Bosons with density-assisted hopping on the kagome bilayer at filling 1

Each site of the infinite kagome bilayer (one layer directly above the other) holds any number of bosons, n = b†b. A site has 4 in-plane bonds and 1 interlayer bond.
H = −Σ_in-plane K_ij − Σ_interlayer K_ij + Σ u_i, with K_ij = b_i†b_j + 0.2b_i†(n_i + n_j)b_j + h.c. and u = 6n(n − 1).
Bound e, the lowest energy per site at mean density ⟨n⟩ = 1.

Bounds and percentage ranges are rounded outwards (lower ends down, upper ends up). Gaps and other percentages come from the printed numbers.

Anderson's bound writes H as a sum of overlapping cluster Hamiltonians h, each at least its lowest level. Single bonds need no chemical potential here. Each h conserves N = Σ n, so small N can be diagonalized (levels at or near the minimum are rounded down, to certified floors). For the tail of large N, h is bounded by a sum of one-site floors, since K_ij ≤ κ_i + κ_j with κ = 0.8n + 0.4n².
An in-plane bond has h = −K₁₂ + 0.2(u₁ + u₂). On |1, 1⟩, |2, 0⟩ (symmetrized) it is [0, −2.4; −2.4, 2.4]. For N = 0…4 the lowest levels are 0, −1, −1.4833, −1.108, 0.037. For whole n the floor is 0.8n² − 2n ≥ 2n − 4.8 on each end, so h ≥ 2N − 9.6, which is at least 0.4 from N = 5 on.
An interlayer bond has the same h as an in-plane bond.
So e ≥ 2 × (−1.4833) + 1/2 × (−1.4833) ≥ −3.709.

For the star of bonds around a site, let h be 0.55u − 0.39n at the centre, plus the mean of 0.36u + 0.42n − 2K over its 4 in-plane neighbours, plus 0.09u + 0.1n − 0.5K for its interlayer neighbour. For N = 0…9 the lowest levels are 0, −1.288, −1.917, −2.357, −2.653, −2.813, −2.8253, −2.675, −2.357, −1.875, and none is below −1.235 from there to N = 13. For whole n the floor is 2.3n² − 5.69n ≥ n − 4.39 on the centre, 0.34n² − 0.835n ≥ n − 2.445 on each of 4 tips and 0.34n² − 0.84n ≥ n − 2.46 on one tip, so h ≥ N − 16.63, which is at least −2.63 from N = 14 on. The stars add up to H with u replaced by u + 0.13n, so e ≥ −0.13 − 2.8253 ≥ −2.956.

Trial states bound e from above. The best Gutzwiller product of one-site states that was found has probabilities P(0), P(1), … ≈ 0.218, 0.583, 0.181, 0.017, 0.001, <0.001, … with |⟨b⟩| = 0.92. From its unrounded amplitudes, on-site energy 2.8574 and hopping −5.4845 give e ≤ −2.627. Products of clusters of 2 sites, holding all the interlayer bonds, give −2.640. Those of 3 sites, holding 1/2 of the in-plane bonds, give −2.658.

In the table, a cluster's bonds first have equal weights within a class, each with its share of its ends. Then each u, n and bond gets its own weight. The chemical potential is optimized for every entry. Sectors up to the listed N (lower for a row's smaller clusters) are certified one by one, on symmetric states, which hold the lowest level by Perron–Frobenius. A star's rim is the bonds among its tips. Gaps from the reweighted bounds to −2.658 are relative to T = 5.46, the size of the hopping energy in the cluster product.
clusters | sites | N ≤ | states in the largest sector | e ≥ (equal) | e ≥ (reweighted) | gap | seconds
bonds | 2, 2 | 24 | 13 | −3.709 | −3.709 | 19% | 0.2
triangles + interlayer bonds | 3, 2 | 8 | 10 | −3.396 | −3.384 | 13% | 0.1
4-rings | 4 | 10 | 76 | −3.254 | −3.254 | 11% | 0.09
stars | 6 | 15 | 1333 | −2.963 | −2.956 | 5.5% | 1
stars with their rims | 6 | 15 | 2578 | −2.995 | −2.956 | 5.5% | 1

Once averaged over the lattice's symmetries, a state has the same ⟨n⟩, ⟨u⟩ and ⟨K⟩ throughout each class, and reweighting exploits that. The optimum of the equally weighted stars with their rims has these uncertified averages:
part | averages | its best share of the class's u or K
α: 1 site of degree 5 | ⟨n⟩ = 1.00, ⟨u⟩ = 2.57 | 0.55
β: 4 sites of degree 2 | ⟨n⟩ = 1.00, ⟨u⟩ = 2.35 | 0.36
γ: 1 site of degree 1 | ⟨n⟩ = 1.00, ⟨u⟩ = 2.22 | 0.09
4 in-plane bonds α–β | ⟨K⟩ = 2.14 | 0.99
1 interlayer bond α–γ | ⟨K⟩ = 2.17 | 1.00
2 in-plane bonds β–β | ⟨K⟩ = 2.20 | 0.01
After reweighting, ⟨u⟩ = 2.50 on sites, ⟨K⟩ = 2.18 on in-plane bonds and ⟨K⟩ = 2.18 on interlayer bonds. Leaving the weights of n, of u or of the bonds unoptimized gives −2.959, −2.991 or −2.989. With all weights free, also making equivalent sites agree on every P(n) up to n = 4 adds nothing visible. At the reweighted optimum (−2.956) the 6-site cluster has N = 6, and P(n) ≈ 0.196, 0.620, 0.173, 0.011, <0.001, … on a site of degree 5, against 0.215, 0.588, 0.179, 0.017, 0.001, <0.001, … in the cluster product. Thus −2.956 ≤ e ≤ −2.658, and the Gutzwiller bound is too high by 0.56% to 6.1% of T.

With the hopping scaled by s, using reweighted stars with their rims:
s | e ≥ | Gutzwiller e ≤ | its largest |⟨b⟩|
1/4 | −0.109 | 0.000 | 0
1/2 | −0.634 | −0.309 | 0.71
3/4 | −1.666 | −1.334 | 0.87
5/4 | −4.366 | −4.051 | 0.95
As e is concave in s, the true hopping energy at s = 1 is at least (−4.366 + 2.658)/0.25 = −6.832 and at most (−2.658 + 0.634)/0.5 = −4.048.